Effective mass along ∇z from the ground state's density, in a face-centred orthorhombic lattice with space group Fmmm

In the infinite continuum, H = −∇² + (∇²√ρ)/√ρ has ground state √ρ, where

ρ = 1 − 0.8 C₁
C₁ = cos x cos y cos z

The coordinates are the phases of the reciprocal basis vectors, in which ∇² = ∂x² + 1.5∂y² + 2∂z². For small k along ∇z the lowest band is φ|k|². Bound φ = m/m*, which is also a mean-field condensate's superfluid fraction at this density.

Bounds are rounded outwards (lower ones down, upper ones up). Percentages come from the printed numbers.

For periodic u, the state √ρ exp(iκ(z + u)) has energy κ²J, where J = ⟨ρ|∇(z + u)|²⟩ is a mean over the cell. The best u is exact to order κ², so φ = min J/2. Term by term, 0.2 ≤ ρ ≤ 1.8, so φ ≥ 0.2. By Cauchy–Schwarz, any conserved current also gives a lower bound. A uniform one gives φ ≥ 1/⟨1/ρ⟩ ≥ 0.89, and straight streamlines (Leggett) the mean of each line's harmonic mean, φ ≥ 0.90. At fixed z, ρ averages to 1, so no u(z) improves on φ ≤ 1.

Any u has a residual r = ∇·ρ∇(z + u), and correcting it would lower J by exactly ⟨r (−∇·ρ∇)⁻¹ r⟩. Replacing ρ there by its extremes puts the minimum between J − R/0.2 and J − R/1.8, where R = ⟨r (−∇²)⁻¹ r⟩. These five waves are needed, with −∇²f = tf:

wave | t | mean square
f₁ = cos x cos y sin z | 4.5 | 1/8
f₂ = sin 2z | 8 | 1/2
f₃ = cos 2x sin 2z | 12 | 1/4
f₄ = cos 2y sin 2z | 14 | 1/4
f₅ = cos 2x cos 2y sin 2z | 18 | 1/8

∇z·∇C₁ = −2 f₁. So u = 0 has r = 1.6 f₁ and R = 1.6²×(1/8)/4.5 ≈ 0.07111, giving 0.822 ≤ φ ≤ 0.981, which gains nothing from below. Next vary u in f₁.

−∇·(C₁∇f₁) = (1/2) f₂ + (3/4) f₃ + (7/8) f₄ + (9/8) f₅

With coefficient c₁, J = 2 − 0.4 c₁ + 0.5625 c₁². Near its minimum, u = 0.36 f₁ has J ≈ 1.92890 and
r = −0.02 f₁ + 0.144 f₂ + 0.216 f₃ + 0.252 f₄ + 0.324 f₅.
Then R ≈ 0.004142 (its largest parts being 31% from f₂, 27% from f₄ and 23% from f₃), so 0.9540 ≤ φ ≤ 0.9633. The best u has the symmetry of ∇z·∇ρ, and all such waves up to a cutoff give:

symmetrized waves in u | J/2 ≤ | φ ≥ | φ ≤ | width/(1 − φ) | time
1 with t ≤ 4.5 | 0.9645 | 0.9543 | 0.9634 | 24% | 0.8 ms
3 with t ≤ 12 | 0.9634 | 0.9580 | 0.9628 | 13% | 0.8 ms
7 with t ≤ 18 | 0.9623 | 0.9610 | 0.9622 | 3.2% | 0.8 ms
16 with t ≤ 32.5 | 0.96200 | 0.96181 | 0.96198 | 0.45% | 5 ms
36 with t ≤ 60 | 0.961945 | 0.961924 | 0.961943 | 0.050% | 1 ms
83 with t ≤ 100.5 | 0.96193866 | 0.96193756 | 0.96193854 | 0.0026% | 6 ms

So 1.0395674 ≤ m*/m ≤ 1.0395686. Second order in ρ − 1 gives 1 − 0.07111/2, which is provably too high, by about 6.6% of 1 − φ. Along ∇x, φ lies in [0.9812, 0.9813], so that direction is lighter. Along ∇y, φ lies in [0.9716, 0.9717], so that direction is lighter.

Changing the modulation gives:

ρ | second order | certified φ
1 − 0.4 C₁ | 0.9911 | [0.9909, 0.9910]